Moment hierarchy for the spin-1 Heisenberg model on the staggered dimer square lattice, J = (1, 0.6, −0.6)

Spins 1 sit on the infinite staggered dimer square lattice. Its 2D cell has two sites (A1, A2), and A2(−1,1) is A2 shifted by (−1,1) cells. Each cell's four bonds form three symmetry classes:
class 1, J₁ = 1: A1–A2 (making dimers)
class 2, J₂ = 0.6: A1–A2(−1,1) (making dimers)
class 3, J₃ = −0.6: A1–A2(−1,0), A1–A2(0,1) (making chains)
H = Σ J Sᵢ·Sⱼ counts each bond once, with ħ = 1. Bound the ground-state energy per site, e.

Bounds and proved ranges are rounded outwards (lower ends down, upper ends up), and a tiny safety margin can shift even round values. Gaps and percentages come from the printed numbers.

Let c₁, c₂, c₃ be the means of ⟨S·S⟩ over each class. Then e = 0.5 c₁ + 0.3 c₂ − 0.6 c₃. Adding angular momenta shows c₁ ≥ −2 on a bond, −c₃ ≥ −1 on a bond and c₁ + c₂ ≥ −3 on a two-arm star (A1, A2, A2(−1,1)). Multiplying by 0.2, 0.6 and 0.3 and summing gives e ≥ −1.9000.

Any state bounds e from above. These repeat a unit along the given cell vectors, perhaps with commuting or disjoint gates on top, so that interval arithmetic can evaluate them on the infinite lattice.
optimized unit | repeated by | e ≤
four unentangled spins | (1,1) (1,−1) | −1.4 + 10⁻⁶
four spins with 8 commuting gates exp(−iθSᶻSᶻ), one a bond, in local axes | (1,1) (1,−1) | −1.5379
two 10-site clusters | (3,−1) (1,3) | −1.5393
one 8-site cluster joined by two 3-site and one 2-site gate | (2,0) (0,2) | −1.5551

The matrix ⟨P†Q⟩ over any list of operators is positive semidefinite in every state. A ground state averaged over symmetries keeps its energy, so entries can be equated under translations and 4 point operations, and many vanish or coincide by spin symmetries and time reversal. Optimizing over the remaining entries, or moments, is a semidefinite program, whose dual certificate is verified in interval arithmetic. The list is centred on A1, with 1 included, and reach is the sum of an operator's sites' distances from the centre, in bonds. For example, with A1, A2, A2(−1,1) as sites 0 to 2, the matrix's real part, summed over components, includes
P \ Q | S₀ | S₁ | S₂ | iS₀×S₁ | iS₀×S₂
S₀ | 2 | c₁ | c₂ | −c₁ | −c₂
S₁ | c₁ | 2 | ⟨S₁·S₂⟩ | c₁ | 0
S₂ | c₂ | ⟨S₁·S₂⟩ | 2 | 0 | c₂
iS₀×S₁ | −c₁ | c₁ | 0 | 4 − c₁ − ⟨(S₀·S₁)²⟩ | 2⟨S₁·S₂⟩ − Re⟨(S₀·S₁)(S₀·S₂)⟩
iS₀×S₂ | −c₂ | 0 | c₂ | 2⟨S₁·S₂⟩ − Re⟨(S₀·S₁)(S₀·S₂)⟩ | 4 − c₂ − ⟨(S₀·S₂)²⟩

rung | operators added (how many) | moments | e ≥ | relative gap to −1.5551 | uncertified c₁, c₂, c₃ | seconds
1 | Sᵢ to reach 1 (5) | 6 | −2.8001 | 80% | −2.00, −2.00, 2.00 | <0.1
2 | Sᵢ to reach 4 (41) | 60 | −2.8001 | 80% | −2.00, −2.00, 2.00 | <0.1
3 | Sᵢ·Sⱼ on bonds to reach 5 (36) | 143 | −2.8001 | 80% | −2.00, −2.00, 2.00 | <0.1
4 | Sᵢ×Sⱼ on bonds to reach 5 (36) | 292 | −1.6415 | 5.6% | −1.46, −1.20, 0.92 | 0.1
5 | rank-2 SᵢSⱼ on bonds to reach 5 (36) | 292 | −1.6415 | 5.6% | −1.46, −1.20, 0.92 | 0.2
6 | products of spins two steps apart to reach 2 (42) | 647 | −1.6062 | 3.3% | −1.42, −1.18, 0.90 | 0.4
7 | three-spin products to reach 3 (72) | 1281 | −1.5977 | 2.7% | −1.42, −1.18, 0.89 | 1
8 | Sᵢ to reach 8 (145); Sᵢ·Sⱼ on bonds to reach 9 (100); Sᵢ×Sⱼ on bonds to reach 11 (144); rank-2 SᵢSⱼ on bonds to reach 9 (100); products of spins two steps apart to reach 6 (282); three-spin products to reach 5 (136) | 6860 | −1.5860 | 2.0% | −1.41, −1.16, 0.89 | 140
Rank 2 is the symmetric traceless part of the tensor product, and pairs two steps apart get all three products. Three-spin products live on connected triples, as Sᵢ(Sⱼ·Sₖ) and Sᵢ·(Sⱼ×Sₖ). The levels of a bond require −c₃ ≥ −1, but rungs 1, 2 and 3 have −2.00, −2.00 and −2.00. Rung 4 has −0.92.

Starting from rung 7's −1.5977, each group of operators is either dropped or extended by one shell, and the extensions' gains were used to choose rung 8:
operators | e ≥ if dropped | next reach (how many) | moments | e ≥ if extended
Sᵢ | −1.6167 | 5 (61) | 1525 | −1.5944
Sᵢ·Sⱼ on bonds | −1.6000 | 7 (64) | 1423 | −1.5976
Sᵢ×Sⱼ on bonds | −1.6227 | 7 (64) | 1563 | −1.5946
rank-2 SᵢSⱼ on bonds | −1.5977 | 7 (64) | 1705 | −1.5977
products of spins two steps apart | −1.6081 | 4 (138) | 1869 | −1.5954
three-spin products | −1.6062 | 4 (88) | 1503 | −1.5974
Dropping Sᵢ×Sⱼ on bonds costs most, 0.025 or 59% of that rung's gap. Of the extensions that were run, that of Sᵢ gains most, 0.0033 or 7.7% of that rung's gap.

Rung 8 raises the −1.9000 worked out above to −1.5860, with a separate certificate that isn't printed. So −1.5860 ≤ e ≤ −1.5551, which is 0.1551 to 0.1860 below the unentangled state's −1.4. Quantum Monte Carlo on 968 sites at temperature 1/20 gives an uncertified −1.5748 ± 0.0004, 36% of the way from the lower bound to the upper. Minimizing and maximizing a mean under rung 7 and e ≤ −1.5551 bounds it too.
symmetry-averaged mean | rung 8, uncertified | best trial state | proved range
c₁ | −1.407 | −1.371 | −1.625 to −1.172
c₂ | −1.164 | −1.145 | −1.421 to −0.877
c₃ | 0.888 | 0.877 | 0.718 to 0.982
S·S on A1–A1(1,0) (2 steps) | −0.935 | not run | −1.084 to −0.737
S·S on A1–A1(1,1) (2 steps) | 0.825 | not run | 0.445 to 0.979
S·S on A1–A2(1,0) (3 steps) | 0.861 | not run | 0.603 to 0.993
S·S on A1–A2(−2,0) (3 steps) | −0.842 | not run | not run
S·S on A1–A1(2,0) (4 steps) | 0.820 | not run | not run

At other values of J₂, rung 7 and a state with commuting gates, its repeating unit and angles chosen afresh for each row, give these bounds, beside the rung's uncertified means:
J₂ | e ≥ | e ≤ | relative gap | c₁ | c₂ | c₃ | S·S on A1–A1(1,0)
0 | −1.2934 | −1.2392 | 4.4% | −1.59 | −0.80 | 0.83 | −0.89
0.2 | −1.3821 | −1.3298 | 3.9% | −1.53 | −0.96 | 0.87 | −0.93
0.4 | −1.4846 | −1.4297 | 3.8% | −1.47 | −1.08 | 0.89 | −0.95
0.8 | −1.7193 | −1.6532 | 4.0% | −1.37 | −1.25 | 0.89 | −0.94
1 | −1.8482 | −1.7747 | 4.1% | −1.32 | −1.32 | 0.88 | −0.93
1.4 | −2.1235 | −2.0330 | 4.5% | −1.23 | −1.43 | 0.85 | −0.89